Moment hierarchy for a compass-type model on the J₁–J₂ pyrochlore lattice, K = (−1, −0.6, −0.5)

Spins 1/2 with Pauli matrices σ = (X, Y, Z) sit on the infinite J₁–J₂ pyrochlore lattice. Its 3D cell has four sites (A1 to A4), and A3(0,0,−1) is A3 shifted by (0,0,−1) cells. Each cell's 36 bonds form three symmetry classes:
class 1, K₁ = −1: x-bonds A1–A2, A1–A3(0,0,−1), A1–A4(0,1,0), A2–A3(0,0,−1), A2–A4(0,1,0), A3–A4(0,1,1) (first neighbours, making tetrahedra)
class 2, K₂ = −0.6: y-bonds A1–A2(−1,0,0), A1–A3, A1–A4, A2–A3(1,0,0), A2–A4(1,0,0), A3–A4 (first neighbours, making tetrahedra)
class 3, K₃ = −0.5: y-bonds A1–A2(0,−1,0), A1–A2(0,0,1), A1–A2(−1,1,0), A1–A2(−1,0,−1), A1–A3(1,0,0), A1–A3(0,1,0), A1–A3(−1,0,−1), A1–A3(0,−1,−1), A1–A4(1,0,0), A1–A4(0,0,−1), A1–A4(−1,1,0), A1–A4(0,1,1), A2–A3, A2–A3(0,1,0), A2–A3(1,0,−1), A2–A3(1,−1,−1), A2–A4, A2–A4(0,0,−1), A2–A4(1,1,0), A2–A4(1,1,1), A3–A4(0,1,0), A3–A4(0,0,1), A3–A4(−1,1,0), A3–A4(1,0,1) (second neighbours, making a connected net)
H = Σ K σᵞᵢσᵞⱼ counts each bond once. Here γ is the bond's own axis. Bound the ground-state energy per site, e.

Bounds and proved ranges are rounded outwards (lower ends down, upper ends up). Gaps and percentages come from the printed numbers.

Let k₁, k₂, k₃ be the means of ⟨σᵞσᵞ⟩ over each class. Then e = −1.5 k₁ − 0.9 k₂ − 3k₃. A site's half of its bonds splits by axis into anticommuting sums, with norms (1.5, 3.9) at A1. Their squares add, so e ≥ −√(1.5² + 3.9²) ≥ −4.1786.

Any state bounds e from above. These repeat a unit along the given cell vectors, perhaps with commuting or disjoint gates on top, so that interval arithmetic can evaluate them on the infinite lattice.
optimized unit | repeated by | e ≤
four unentangled spins | (1,0,0) (0,1,0) (0,0,1) | −3.9 + 10⁻⁶
four spins with 36 commuting gates exp(−iθSᶻSᶻ), one a bond, in local axes | (1,0,0) (0,1,0) (0,0,1) | −3.9551
one 16-site cluster | (1,1,1) (1,−1,1) (1,−1,−1) | −3.9551
one 16-site cluster joined by four 4-site gates | (1,1,1) (1,0,2) (1,−1,−1) | −3.9551

The matrix ⟨P†Q⟩ over any list of operators is positive semidefinite in every state. A ground state averaged over symmetries keeps its energy, so entries can be equated under translations and 24 point operations, and many vanish or coincide by spin symmetries and time reversal. Optimizing over the remaining entries, or moments, is a semidefinite program, whose dual certificate is verified in interval arithmetic. The list is centred on A1, with 1 included, and reach is the sum of an operator's sites' distances from the centre, in bonds. For example, with A1, A2, A3, A2(0,−1,0) as sites 0 to 3, the matrix's real part includes
P \ Q | X₀ | X₁ | iZ₀Y₂ | iZ₀Y₃
X₀ | 1 | k₁ | k₂ | k₃
X₁ | k₁ | 1 | 0 | 0
iZ₀Y₂ | k₂ | 0 | 1 | k₃
iZ₀Y₃ | k₃ | 0 | k₃ | 1

rung | operators added (how many) | moments | e ≥ | relative gap to −3.9551 | uncertified k₁, k₂, k₃ | seconds
1 | X, Y, Z to reach 1 (57); H's own bond strings to reach 1 (18) | 16 | −3.9798 | 0.62% | 0.12, 0.97, 0.97 | <0.1
2 | X, Y, Z to reach 2 (309); H's own bond strings to reach 2 (66) | 277 | −3.9782 | 0.58% | 0.12, 0.98, 0.98 | 0.3
3 | other Pauli strings on bonds to reach 3 (2208) | 1013 | −3.9580 | 0.073% | 0.08, 0.98, 0.98 | 2
4 | H's own bond strings to reach 3 (276); other Pauli strings on bonds to reach 4 (4608) | 3903 | −3.9578 | 0.068% | 0.08, 0.98, 0.98 | 39

Starting from rung 3's −3.9580, each group of operators is either dropped or extended by one shell, and the extensions' gains were used to choose rung 4:
operators | e ≥ if dropped | next reach (how many) | moments | e ≥ if extended
X, Y, Z | −3.9613 | not run | – | –
H's own bond strings | −3.9580 | 3 (276) | 2585 | −3.9580
other Pauli strings on bonds | −3.9782 | 4 (4608) | 2045 | −3.9578
Dropping other Pauli strings on bonds costs most, 0.0202 or 697% of that rung's gap. Of the extensions that were run, that of other Pauli strings on bonds gains most, 0.0002 or 6.9% of that rung's gap.

Rung 4 raises the −4.1786 found by hand to −3.9578, with a separate certificate that isn't printed. So −3.9578 ≤ e ≤ −3.9551, which is 0.0551 to 0.0578 below the unentangled state's −3.9. Minimizing and maximizing a mean under rung 3 and e ≤ −3.9551 bounds it too.
symmetry-averaged mean | rung 4, uncertified | best trial state | proved range
k₁ | 0.083 | 0.079 | 0.064 to 0.105
k₂ | 0.983 | 0.984 | 0.974 to 0.990
k₃ | 0.983 | 0.984 | 0.973 to 0.990

At other values of K₂, rung 3 and a state with commuting gates, its repeating unit and angles chosen afresh for each row, give these bounds, beside the rung's uncertified means:
K₂ | e ≥ | e ≤ | relative gap | k₁ | k₂ | k₃
−1.2 | −4.8457 | −4.8436 | 0.043% | 0.07 | 0.99 | 0.99
−1 | −4.5492 | −4.5468 | 0.053% | 0.07 | 0.99 | 0.99
−0.8 | −4.2533 | −4.2506 | 0.064% | 0.08 | 0.99 | 0.99
−0.4 | −3.6637 | −3.6604 | 0.090% | 0.09 | 0.98 | 0.98
−0.2 | −3.3706 | −3.3669 | 0.11% | 0.10 | 0.97 | 0.97
0.2 | −2.7912 | −2.7852 | 0.22% | 0.14 | 0.95 | 0.96